Order of two Bloch levels at X in a rectangular lattice with plane group pg

A particle in the infinite continuum has H = −∇² + V, with

V = 0.8 C₁ + 1.5 C₂ − C₃
C₁ = cos x
C₂ = sin x cos y
C₃ = cos x sin 2y

The coordinates are the phases bᵢ·r of the cell's reciprocal basis, so ∇² = ∂x² + 0.75∂y², with energies in units of ħ²b₁²/2m. Reciprocal vectors G = (h, j) have integer entries, and |G|² = h² + 0.75j².

At Bloch vector k = (1/2, 0), sector A is odd under (x, y) → (−x, y + π). Sector B is even under (−x, y + π). Bound their lowest levels, E_A and E_B, and Δ = E_B − E_A.

Bounds are rounded outwards (lower ones down, upper ones up). Percentages and bounds on Δ come from the printed numbers.

Term by term V ≥ −(0.8×1 + 1.5×1 + 1×1) = −3.3, and subdividing the cell proves V ≥ v = −2.14.

Sector A has symmetrized waves of kinetic energy 0.25, 1, 1, …, of which twelve are needed.

function | kinetic energy t | mean square
f₁ = sin(x/2) | 0.25 | 1/2
f₂ = cos(x/2) cos y | 1 | 1/4
f₃ = cos(x/2) sin y | 1 | 1/4
f₄ = sin(3x/2) | 2.25 | 1/2
f₅ = cos(3x/2) cos y | 3 | 1/4
f₆ = cos(3x/2) sin y | 3 | 1/4
f₇ = sin(x/2) sin 2y | 3.25 | 1/4
f₈ = sin(x/2) cos 2y | 3.25 | 1/4
f₉ = sin(3x/2) sin 2y | 5.25 | 1/4
f₁₀ = sin(3x/2) cos 2y | 5.25 | 1/4
f₁₁ = cos(x/2) sin 3y | 7 | 1/4
f₁₂ = cos(3x/2) sin 3y | 9 | 1/4

C₁f₁ = −(1/2) f₁ + (1/2) f₄
C₂f₁ = (1/2) f₂ − (1/2) f₅
C₃f₁ = −(1/2) f₇ + (1/2) f₉
Vf₁ = −0.4 f₁ + 0.75 f₂ + 0.4 f₄ − 0.75 f₅ + 0.5 f₇ − 0.5 f₉
C₁f₂ = (1/2) f₂ + (1/2) f₅
C₂f₂ = (1/4) f₁ + (1/4) f₄ + (1/4) f₈ + (1/4) f₁₀
C₃f₂ = (1/4) f₃ + (1/4) f₆ + (1/4) f₁₁ + (1/4) f₁₂
Vf₂ = 0.375 f₁ + 0.4 f₂ − 0.25 f₃ + 0.375 f₄ + 0.4 f₅ − 0.25 f₆ + 0.375 f₈ + 0.375 f₁₀ − 0.25 f₁₁ − 0.25 f₁₂

So f₁ has energy θ = 0.25 − 0.4 = −0.15, and squared couplings (after normalization) w₂ = 0.75²/2 = 0.28125, w₄ = 0.4² = 0.16, w₅ = 0.75²/2 = 0.28125, w₇ = 0.5²/2 = 0.125 and w₉ = 0.5²/2 = 0.125. Orthogonal to f₁ and f₂, H ≥ t + v ≥ 1 − 2.14 = −1.14. So E = −1.18 is a lower bound if the Schur complement of H − E on f₁ and f₂ is nonnegative. Each other function lowers that by at most the product of its couplings over t + v − E, which leaves 1/2 × [[a, b], [b, c]], with
a = 1.03 − 0.16/1.29 − 0.28125/2.04 − 0.125/2.29 − 0.125/4.29 ≥ 0.684
c = 1.29 − 0.03125/0.04 − 0.140625/1.29 − 0.11125/2.04 − 0.0703125/2.29 − 0.0703125/4.29 − 0.03125/6.04 − 0.03125/8.04 ≥ 0.289
|b| = |0.375 − 0.15/1.29 + 0.15/2.04| ≤ 0.333
As a > 0 and ac ≥ b², E_A ≥ −1.18. From above, f₁ + u f₂ has energy (−0.15 + 0.75 u + 0.7 u²)/(1 + 0.5 u²), and u = −0.44 gives E_A ≤ −0.31.

Sector B starts at t = 0.25, 1, 1, …, of which twelve are needed.

function | t | mean square
g₁ = cos(x/2) | 0.25 | 1/2
g₂ = sin(x/2) sin y | 1 | 1/4
g₃ = sin(x/2) cos y | 1 | 1/4
g₄ = cos(3x/2) | 2.25 | 1/2
g₅ = sin(3x/2) sin y | 3 | 1/4
g₆ = sin(3x/2) cos y | 3 | 1/4
g₇ = cos(x/2) cos 2y | 3.25 | 1/4
g₈ = cos(x/2) sin 2y | 3.25 | 1/4
g₉ = cos(3x/2) cos 2y | 5.25 | 1/4
g₁₀ = cos(3x/2) sin 2y | 5.25 | 1/4
g₁₁ = sin(x/2) sin 3y | 7 | 1/4
g₁₂ = sin(3x/2) sin 3y | 9 | 1/4

C₁g₁ = (1/2) g₁ + (1/2) g₄
C₂g₁ = (1/2) g₃ + (1/2) g₆
C₃g₁ = (1/2) g₈ + (1/2) g₁₀
Vg₁ = 0.4 g₁ + 0.75 g₃ + 0.4 g₄ + 0.75 g₆ − 0.5 g₈ − 0.5 g₁₀
C₁g₃ = −(1/2) g₃ + (1/2) g₆
C₂g₃ = (1/4) g₁ − (1/4) g₄ + (1/4) g₇ − (1/4) g₉
C₃g₃ = −(1/4) g₂ + (1/4) g₅ − (1/4) g₁₁ + (1/4) g₁₂
Vg₃ = 0.375 g₁ + 0.25 g₂ − 0.4 g₃ − 0.375 g₄ − 0.25 g₅ + 0.4 g₆ + 0.375 g₇ − 0.375 g₉ + 0.25 g₁₁ − 0.25 g₁₂

Here θ = 0.25 + 0.4 = 0.65, and w₃ = 0.75²/2 = 0.28125, w₄ = 0.4² = 0.16, w₆ = 0.75²/2 = 0.28125, w₈ = 0.5²/2 = 0.125 and w₁₀ = 0.5²/2 = 0.125. Keeping g₁ and g₃, with E = −1.2 below 1 − 2.14:
a = 1.85 − 0.16/1.31 − 0.28125/2.06 − 0.125/2.31 − 0.125/4.31 ≥ 1.508
c = 0.9 − 0.03125/0.06 − 0.140625/1.31 − 0.11125/2.06 − 0.0703125/2.31 − 0.0703125/4.31 − 0.03125/6.06 − 0.03125/8.06 ≥ 0.162
|b| = |0.375 + 0.15/1.31 − 0.15/2.06| ≤ 0.417
As a > 0 and ac ≥ b², E_B ≥ −1.2. From above, g₁ + u g₃ has energy (0.65 + 0.75 u + 0.3 u²)/(1 + 0.5 u²), and u = −1.5 gives E_B ≤ 0.10.

So far −0.89 ≤ Δ ≤ 1.28, which leaves the order open. Now let P project on a sector's n functions of least kinetic energy, listed above or not. Ritz's upper bound ignores the rest. Schur's lower bound keeps the couplings to them, but lowers V to −2.14 among them. Aronszajn's lowers W = V + 2.14 ≥ 0 to WP(PWP)⁻¹PW, and also bounds the second level, which Temple's inequality needs.

sector | n | Ritz (upper) | Schur | Aronszajn | Temple | (upper − best lower)/splitting | time
A | 1 | −0.15 | −1.43 | −1.25 | no bound | 370% | 3 ms
A | 3 | −0.31 | −0.74 | −0.66 | −2.38 | 118% | 3 ms
A | 8 | −0.498 | −0.547 | −0.542 | −0.638 | 15% | 4 ms
A | 19 | −0.52937 | −0.53024 | −0.53021 | −0.53634 | 0.28% | 4 ms
A | 43 | −0.5301246 | −0.5301266 | −0.5301266 | −0.5301566 | 0.00067% | 7 ms
B | 1 | 0.65 | −1.32 | −1.19 | no bound | 619% | 3 ms
B | 3 | 0.04 | −0.67 | −0.50 | −280.16 | 182% | 3 ms
B | 8 | −0.180 | −0.257 | −0.249 | −0.733 | 23% | 4 ms
B | 19 | −0.23257 | −0.23303 | −0.23302 | −0.24192 | 0.15% | 5 ms
B | 43 | −0.2329619 | −0.2329656 | −0.2329655 | −0.2330988 | 0.0012% | 7 ms

Hence 0.2971591 ≤ Δ ≤ 0.2971647, and A is lower. Among all the levels at this k (uncertified), E_A is band 1 and E_B is band 2.

First-order perturbation theory gives Δ = 0.8. Second order gives −0.15 − 0.28125/0.75 − 0.16/2 − 0.28125/2.75 − 0.125/3 − 0.125/5 ≈ −0.774 for A, which is provably too low, by about 82% of |Δ|. For B it gives 0.65 − 0.28125/0.75 − 0.16/2 − 0.28125/2.75 − 0.125/3 − 0.125/5 ≈ 0.026, which is provably too high, by about 87% of |Δ|.

Against E_A ≈ −0.5301, at n = 8 the Ritz value, −0.4987, is 0.0314 too high and the Schur bound, −0.5464, is 0.0163 too low. The omitted part of the state has mean kinetic energy 5.7 and mean potential −0.2 (uncertified), where the bound assumes −2.14. Giving every omitted function the least of their kinetic energies, 5.25, makes the Schur bound −0.5521, which multiplies its error by 1.3. Using the floor −3.3 instead makes the Schur bound −0.5671, which multiplies its error by 2.3.